Handy–Bessis bounds for a superconducting island with Josephson energy −cos φ − 20 cos 3φ − 4 sin 3φ

A superconducting island has H = 4n² + V in units of its charging energy e²/2C, with V = −cos φ − 20 cos 3φ − 4 sin 3φ. The phase φ has period 2π, and n = −i d/dφ counts Cooper pairs, with no cut-off. V has a local minimum of −21.4 at φ ≈ 0.0654; a local minimum of −20.0 at φ ≈ −2.02; a local minimum of −19.8 at φ ≈ 2.16; a local maximum of 19.8 at φ ≈ −0.986; a local maximum of 20.0 at φ ≈ 1.12; a local maximum of 21.4 at φ ≈ −3.08. Bound the lowest level, E₀.

Bounds, including derived ones, are rounded outwards (lower ones down, upper ones up). Widths come from the printed numbers.

The lowest state has no node, so cₜ = ∫ψ cos tφ dφ and sₜ = ∫ψ sin tφ dφ are the moments of a positive measure. For a test function h, (H − E)h = R with
  R = −4h″ + (−cos φ − 20 cos 3φ − 4 sin 3φ − E)h.
At E = E₀, ∫Rψ dφ = 0. Taking h = cos tφ and sin tφ gives
  −10cₜ₊₃ − 0.5cₜ₊₁ + [4t² − E]cₜ − 0.5cₜ₋₁ − 10cₜ₋₃ − 2sₜ₊₃ + 2sₜ₋₃ = 0
  2cₜ₊₃ − 2cₜ₋₃ − 10sₜ₊₃ − 0.5sₜ₊₁ + [4t² − E]sₜ − 0.5sₜ₋₁ − 10sₜ₋₃ = 0
With c₀ = 1, in terms of E, c₁, s₁, c₂, s₂ and c₃,
  s₃ = −0.25E − 0.25c₁ − 5c₃
  s₄ = (−1 + 8c₁ − 2Ec₁ + 40s₁ − 10Es₁ − 41c₂ + 91s₂)/104
  c₄ = (−5 + 40c₁ − 10Ec₁ − 8s₁ + 2Es₁ − 101c₂ − 39s₂)/104
  s₅ = (5E − 159c₁ + 364s₁ + 128c₂ − 8Ec₂ + 640s₂ − 40Es₂ + 96c₃)/416
  c₅ = (−E − 405c₁ − 156s₁ + 640c₂ − 40Ec₂ − 128s₂ + 8Es₂ − 40c₃)/416

Their Toeplitz matrix must be positive. Where that fails, some h has R > 0, which the integral above forbids at E₀. The table has the best bounds found as more moments are used, each with an exactly checked h. Diagonalization guides the search for E. The interval's width is relative to the first excitation energy, E₁ − E₀ ≈ 1.99.

moments up to | matrix size | E₀ | width | seconds
harmonic 4 | 5 | [−20.63, 20.32] | 21 | 0.02
harmonic 6 | 7 | [−9.85, 0.19] | 5.0 | 0.03
harmonic 8 | 9 | [−9.30, −1.29] | 4.0 | 0.04
harmonic 10 | 11 | [−5.75, −5.05] | 0.35 | 0.06
harmonic 12 | 13 | [−5.445, −5.374] | 0.036 | 0.09
harmonic 14 | 15 | [−5.418, −5.401] | 0.0085 | 0.1
harmonic 16 | 17 | [−5.40976, −5.40930] | 2.3×10⁻⁴ | 0.2
harmonic 20 | 21 | [−5.4095302, −5.4095270] | 1.6×10⁻⁶ | 0.3
harmonic 24 | 25 | [−5.40952858, −5.40952857] | 5.0×10⁻⁹ | 0.8

E₀ is concave in the coefficient of sin 3φ in V, with slope ⟨sin 3φ⟩. The same method gives E₀ ≥ −5.4141358 at −4.05 and E₀ ≥ −5.4049779 at −3.95. The chords to E₀ ≤ −5.40952857 at −4 put ⟨sin 3φ⟩ in [0.0910, 0.0922], and diagonalization gives 0.0916.

Perturbation theory about the free island multiplies its lowest state by 1 + h₁ + h₂ + …, with
  h₁ = (9 cos φ + 20 cos 3φ + 4 sin 3φ)/36
  h₂ = (1881 cos 2φ + 360 sin 2φ + 450 cos 4φ + 90 sin 4φ + 384 cos 6φ + 160 sin 6φ)/10368
Its energy term vanishes at orders 3 and 5. Its partial sums, of the terms as rounded, compare with the best bounds on E₀ as follows.

order | energy term | sum | (sum − nearer bound)/(E₁ − E₀)
0 and 1 | 0 | 0 | 2.7
2 | −425/72 ≈ −5.9028 | −5.9028 | −0.25
4 | ≈ 0.6803 | −5.2225 | 0.094
6 | ≈ −0.2620 | −5.4845 | −0.038

Let E* be the lowest level for V = −0.5 cos φ − 20 cos 3φ − 4 sin 3φ. With test functions h,
  R = −4h″ + (−0.5 cos φ − 20 cos 3φ − 4 sin 3φ − E)h
  −10cₜ₊₃ − 0.25cₜ₊₁ + [4t² − E]cₜ − 0.25cₜ₋₁ − 10cₜ₋₃ − 2sₜ₊₃ + 2sₜ₋₃ = 0
  2cₜ₊₃ − 2cₜ₋₃ − 10sₜ₊₃ − 0.25sₜ₊₁ + [4t² − E]sₜ − 0.25sₜ₋₁ − 10sₜ₋₃ = 0
  s₃ = −0.25E − 0.125c₁ − 5c₃
  s₄ = (−1 + 16c₁ − 4Ec₁ + 80s₁ − 20Es₁ − 81c₂ + 187s₂)/208
  c₄ = (−5 + 80c₁ − 20Ec₁ − 16s₁ + 4Es₁ − 197c₂ − 79s₂)/208
Moments up to harmonic 24 put E* in [−5.20930303, −5.20930302], and E* − E₀ in [0.20022554, 0.20022556].